Frustrating spins 3/2 on an edge-capped square

All 5 sites have spin s = 3/2. H = Σ J Sᵢ·Sⱼ over 6 bonds:
J = 3 on 1–4, 2–3
J = 1 on 1–5, 2–5
J = x on 1–2, 3–4
As x rises from 0, bound the first point x* at which the ground state's total spin changes.

Bounds are rounded outwards (lower ones down, upper ones up), and the intercepts and slopes of the states' lines are rounded up.

Write H = A + xB. For x ≤ 0, Lieb–Mattis applies to the sublattices {1,2} and {3,4,5}, of spins 2×3/2 = 3 and 3×3/2 = 9/2, so S = 3/2. Let E be the lowest energy with S = 3/2, and F that of the other 7 sectors. Certified diagonalization (<0.1 s) gives, at x = 0:
S | multiplets | energy ≥ | slope ⟨B⟩ ≤
1/2 | 20 | −22.666 | −1.307
3/2 | 34 | −25.061 | 2.127
5/2 | 36 | −21.139 | 2.965
7/2 | 30 | −16.295 | 2.148
9/2 | 20 | −9.498 | 3.590
The 3 sectors left out have energy ≥ −2.015.

Split B into solvable pieces:
  S₁·S₂ ≥ −(3/2)×(3/2 + 1) = −3.75
  S₃·S₄ ≥ −(3/2)×(3/2 + 1) = −3.75
So B ≥ −3.75 − 3.75 = −7.5. By Weyl, F ≥ −22.666 − 7.5x while E's state at x = 0 gives E ≤ −25.06 + 2.127x, so x* ≥ 2.394/9.627 ≥ 0.248.

E and F are concave, so they lie above their chords and below their states' lines ⟨A⟩ + x⟨B⟩. The spin holds while one of E's lines is under F's chords, and has changed once one of F's lines is under E's chords.
x = 2: E ≥ −30.487 with line −19.774 − 5.356x, and F ≥ −29.457 (S = 1/2) with line −19.772 − 4.841x.
  −25.06 + 2.127x minus F's chord is −2.394 at 0 and 8.651 at 2, so x* ≥ 2×2.394/11.045 ≥ 0.43.
x = 1: E ≥ −25.801 with line −22.22 − 3.579x, and F ≥ −25.149 (S = 1/2) with line −21.556 − 3.591x.
  [0, 1] is safe: at worst, where two of E's lines meet at 2.84/5.706, −24.001 < −23.902.
  [1, 2] is safe: at worst, where two of E's lines meet at 2.446/1.777, −27.146 < −26.771.

So S = 3/2 for every x up to 2, and x* is larger, if it exists. Classical spins start to cant near 0.229. Further diagonalization finds a ground state with S = 3/2 at x = 3, 5 and 10.